32 particles with the Yukawa repulsion exp(−2r)/r in a periodic 2D cell

32 identical classical particles lie in a periodic cell of area 32, which is a 60° rhombus. They and their images interact by v(r) = exp(−2r)/r. Enclose e₀, the least value of the energy per particle e.

Bounds, including those on the frustration, are rounded outwards (lower ones down, upper ones up). Gaps come from the printed bounds.

The edges are 6.079, 6.079, and the wave exp(2πik·x) with indices (n₁ n₂) has k² = q/27.713, where q = n₁² + n₂² − n₁n₂. Take Ewald's split v = s + w with s = ∫ exp(−τr²) exp(−1/τ) dτ/√(πτ) over τ > π, and let a hat denote the Fourier transform. Then e = b + ½ Σ s(r) + ½ Σ m ŵ(k). The first sum is over a particle's partners and images, averaged over particles, and the second over k ≠ 0, with m = |Σ exp(2πik·x)|²/1024. The constant is b = [ŵ(0) − w(0)]/2 = 0.36505. Both sums are nonnegative, so e₀ ≥ 0.3650.

A Bravais lattice fits if its reciprocal basis has integer indices with determinant ±32. The best found are:
basis | q | first three r (partners) | ½ Σ s | ½ Σ m ŵ | e, at most
(6 4) (1 6) | 28, 31 | 1.005 (2), 1.058 (2), 1.186 (2) | 0.01680 | 0.01460 | 0.39645
(2 6) (6 2) | 28, 28 | 1.005 (4), 1.316 (2), 1.52 (2) | 0.01872 | 0.01617 | 0.39994
(1 5) (7 3) | 21, 37 | 0.871 (2), 1.155 (2), 1.37 (2) | 0.0291 | 0.0243 | 0.4185
(5 3) (1 7) | 19, 43 | 0.828 (2), 1.246 (2), 1.316 (2) | 0.03775 | 0.03103 | 0.4339
The best of 304 numerical descents is lower by 0.00015. A particle's nearest partners average 0.19 at 0.93, 0.38 at 0.97–0.98, 4.31 at 1.02–1.12, 0.75 at 1.14–1.17, 0.19 at 1.23 and 0.19 at 1.26, and its verified energy gives e₀ ≤ 0.39630.

Following Delsarte and Yudin, move a function g(x) = Σ g_k cos(2πk·x)/32 from the first sum to the second. Both stay nonnegative if g lies below s summed over images and g_k ≥ −ŵ(k), and the bound rises by [g₀ − g(0)]/2. Linear programs find g, and Taylor bounds on boxes prove the inequality. Gaps are relative to the 0.0313 between b and the upper bound. Unused waves have g_k = 0, so their ½ Σ m ŵ is dropped, which is listed for the best trial on the same scale. The relaxed (dual) optimum can give an unused wave an impossible m ≤ −0.002, and the first with k² < 5.5 is named.
q up to | waves | lower bound | gap | dropped | violated | seconds
9 | 36 | 0.3698 | 85% | 46% | m(4 2) = −0.22 | 0.2
16 | 60 | 0.3768 | 62% | 45% | m(5 3) = −0.22 | 0.2
31 | 120 | 0.3862 | 32% | 2.7% | m(7 6) = −0.13 | 0.3
61 | 222 | 0.39360 | 8.6% | under 0.1% | m(9 6) = −0.19 | 0.2
93 | 348 | 0.39389 | 7.7% | under 0.1% | m(11 8) = −0.022 | 0.5
139 | 510 | 0.39391 | 7.6% | under 0.1% | m(14 7) = −0.085 | 0.6
So 0.39391 ≤ e₀ ≤ 0.39630.

Some waves of the best certificate, with m averaged over those related by symmetry (uncertified; 0 means zero within the solvers' tolerance):
indices | number | q | k | ŵ | ŵ + g_k | m, relaxed | m, trial
(1 1) | 6 | 1 | 0.190 | 0.952 | 1.01 | 0 | 4×10⁻⁶
(2 1) | 6 | 3 | 0.329 | 0.549 | 0.583 | 0 | 4×10⁻⁶
(2 2) | 6 | 4 | 0.380 | 0.432 | 0.460 | 0 | 6×10⁻⁵
(3 2) | 12 | 7 | 0.503 | 0.228 | 0.238 | 0 | 7×10⁻⁵
(3 3) | 6 | 9 | 0.570 | 0.156 | 0.158 | 0 | 0.0002
(4 2) | 6 | 12 | 0.658 | 0.0915 | 0.0853 | 0 | 1×10⁻⁵
(4 3) | 12 | 13 | 0.685 | 0.0772 | 0.0691 | 0 | 0.00039
(4 4) | 6 | 16 | 0.760 | 0.0472 | 0.0368 | 0 | 9×10⁻⁵
(5 3) | 12 | 19 | 0.828 | 0.0295 | 0.0181 | 0 | 5×10⁻⁵
(5 4) | 12 | 21 | 0.871 | 0.0218 | 0.0112 | 0 | 0.0016
(5 5) | 6 | 25 | 0.950 | 0.0120 | 0.0026 | 0 | 0.0001
(6 3) | 6 | 27 | 0.987 | 0.00900 | 0.00075 | 0 | 0.029
(6 4) | 12 | 28 | 1.005 | 0.00780 | 0.00015 | 0 | 0.028
(6 5) | 12 | 31 | 1.058 | 0.00510 | 0 | 0.38 | 0.36
(6 6) | 6 | 36 | 1.140 | 0.00255 | 0 | 0.19 | 0.019
(7 4) | 12 | 37 | 1.155 | 0.00222 | 0 | 0.029 | 0.013
(7 5) | 12 | 39 | 1.186 | 0.00169 | 0.00011 | 0 | 0.029
(7 6) | 12 | 43 | 1.246 | 0.000988 | 0.00029 | 0 | 0.022
(8 4) | 6 | 48 | 1.316 | 0.000509 | 0.0011 | 0 | 0.0069
Over all waves, and from unrounded values, the trial's ½ Σ (ŵ + g_k) m is 48% of the gap, with 7% from (4 3), and its pairs' s − g is the rest.

The infinite triangular crystal has e = 0.393543. This cell provably frustrates it, by between 0.00036 and 0.0028 per particle.